A characteristic polynomial for the spin-1/2 XXZ model on two tetrahedra that share a corner

The bonds ⟨ij⟩ are 1–2, 1–3, 1–4, 2–3, 2–4, 3–4, 4–5, 4–6, 4–7, 5–6, 5–7, 6–7. H = Σ J [Δ SᵢᶻSⱼᶻ − SᵢˣSⱼˣ − SᵢʸSⱼʸ], in the sector whose total Sᶻ is N below its maximum. Enclose the lowest eigenvalue E₀ for
  (a) N = 2; J = 4; Δ = −1/2
  (b) N = 2; J = 4; Δ = 1/2
  (c) N = 2; J = 4 on 1–2, 1–3, 2–3, 5–6, 5–7, 6–7 and 8 elsewhere; Δ = 4
  (d) N = 2; J = 4; Δ = −2

Bounds are rounded outwards (lower ones down, upper ones up). Percentages come from the rounded numbers as printed.

(a) No off-diagonal element is positive, so by Perron–Frobenius some ground state is nonnegative and has every symmetry. Up to the site permutations (1 5 2 6 3 7) and (1 2), the amplitudes (with their weights) are ψ₁ on ↓↓↑↑↑↑↑ (6), ψ₂ on ↓↑↑↓↑↑↑ (6), ψ₃ on ↓↑↑↑↓↑↑ (9). The weight w counts the configurations that share an amplitude. H is symmetric for the squared norm Σ wψ², and ⟨H⟩ = Σ wψ(Hψ)/Σ wψ². On the amplitudes, H acts as
  (Hψ)₁ = −6ψ₁ − 4ψ₂
  (Hψ)₂ = −4ψ₁ − 3ψ₂ − 6ψ₃
  (Hψ)₃ = −4ψ₂ − 8ψ₃
The sums of the principal minors, size by size, are −6 − 3 − 8 = −17; 2 + 48 = 50; 128. So q(x) = det(x − H) = x³ + 17x² + 50x − 128.

Expand about a whole number just below the spectrum: q(−12 + u) = u³ − 19u² + 74u − 8. The roots u are real because H is Hermitian, and positive because the signs alternate. With cₖ the coefficient of uᵏ, Σ 1/u = −c₁/c₀ and Σ 1/u² = (c₁² − 2c₀c₂)/c₀², and each sum exceeds the term of the lowest root. Σ 1/u = 37/4 gives E₀ ≥ −11.8919 (Newton's step), and Σ 1/u² = (74² − 2·8·19)/8² gives E₀ ≥ −12 + 8/√5172 ≥ −11.8888. The quotient of the sums is a weighted mean of the roots, so E₀ ≤ −12 + 74·8/5172 ≤ −11.8855. The trial state ψ = (2, 3, 3) has Hψ = (−24, −35, −36) and ⟨H⟩ = (−288 − 630 − 972)/(24 + 54 + 81) = −630/53 ≤ −11.8867.

Hence −11.8888 ≤ E₀ ≤ −11.8867, a gap of 0.021% of the trial energy's depth below the best unsymmetrized configuration (at −2). Numerically (uncertified) E₀ ≈ −11.88873, so the upper bound has 97% of the slack.

(b) Now
  (Hψ)₁ = −2ψ₁ − 4ψ₂
  (Hψ)₂ = −4ψ₁ − 5ψ₂ − 6ψ₃
  (Hψ)₃ = −4ψ₂ − 8ψ₃
The minors add to −2 − 5 − 8 = −15; −6 + 16 + 16 = 26; 96. So q(x) = x³ + 15x² + 26x − 96.

Now q(−13 + u) = u³ − 24u² + 143u − 96. Σ 1/u = 143/96 gives E₀ ≥ −12.3287, and Σ 1/u² = (143² − 2·96·24)/96² gives E₀ ≥ −13 + 96/√15841 ≥ −12.2373. Their quotient gives E₀ ≤ −13 + 143·96/15841 ≤ −12.1333. The trial state ψ = (2, 5, 5) has Hψ = (−24, −63, −60) and ⟨H⟩ = (−288 − 1890 − 2700)/(24 + 150 + 225) = −1626/133 ≤ −12.2255.

Hence −12.2373 ≤ E₀ ≤ −12.2255, a gap of 0.11% of the trial energy's depth below the best unsymmetrized configuration (at −1). Numerically E₀ ≈ −12.2331, so the upper bound has 64% of the slack.

(c) Now
  (Hψ)₁ = 20ψ₁ − 8ψ₂
  (Hψ)₂ = −8ψ₁ − 28ψ₂ − 12ψ₃
  (Hψ)₃ = −8ψ₂
The minors add to 20 − 28 = −8; −624 − 96 = −720; −1920. So q(x) = x³ + 8x² − 720x + 1920.

Now q(−33 + u) = u³ − 91u² + 2019u − 1545. Σ 1/u = 673/515 gives E₀ ≥ −32.2348, and Σ 1/u² = (2019² − 2·1545·91)/1545² gives E₀ ≥ −33 + 1545/√3795171 ≥ −32.2070. Their quotient gives E₀ ≤ −33 + 2019·1545/3795171 ≤ −32.1780. The trial state ψ = (2, 12, 3) has Hψ = (−56, −388, −96) and ⟨H⟩ = (−672 − 27936 − 2592)/(24 + 864 + 81) ≤ −32.1981.

Hence −32.2070 ≤ E₀ ≤ −32.1981, a gap of 0.11% of the trial energy's depth below the best unsymmetrized configuration (at −24). Numerically E₀ ≈ −32.20665, so the upper bound has 96% of the slack.

(d) Now
  (Hψ)₁ = −12ψ₁ − 4ψ₂
  (Hψ)₂ = −4ψ₁ − 6ψ₃
  (Hψ)₃ = −4ψ₂ − 8ψ₃
The minors add to −12 − 8 = −20; −16 + 96 − 24 = 56; 416. So q(x) = x³ + 20x² + 56x − 416.

Now q(−14 + u) = u³ − 22u² + 84u − 24. Σ 1/u = 7/2 gives E₀ ≥ −13.7143, and Σ 1/u² = (84² − 2·24·22)/24² gives E₀ ≥ −14 + 24/√6000 ≥ −13.6902. Their quotient gives E₀ ≤ −14 + 84·24/6000 ≤ −13.6640. The trial state ψ = (7, 3, 2) has Hψ = (−96, −40, −28) and ⟨H⟩ = (−4032 − 720 − 504)/(294 + 54 + 36) = −219/16 = −13.6875.

Hence −13.6902 ≤ E₀ ≤ −13.6875, a gap of 0.047% of the trial energy's depth below the best unsymmetrized configuration (at −8). Numerically E₀ ≈ −13.68937, so the upper bound has 69% of the slack.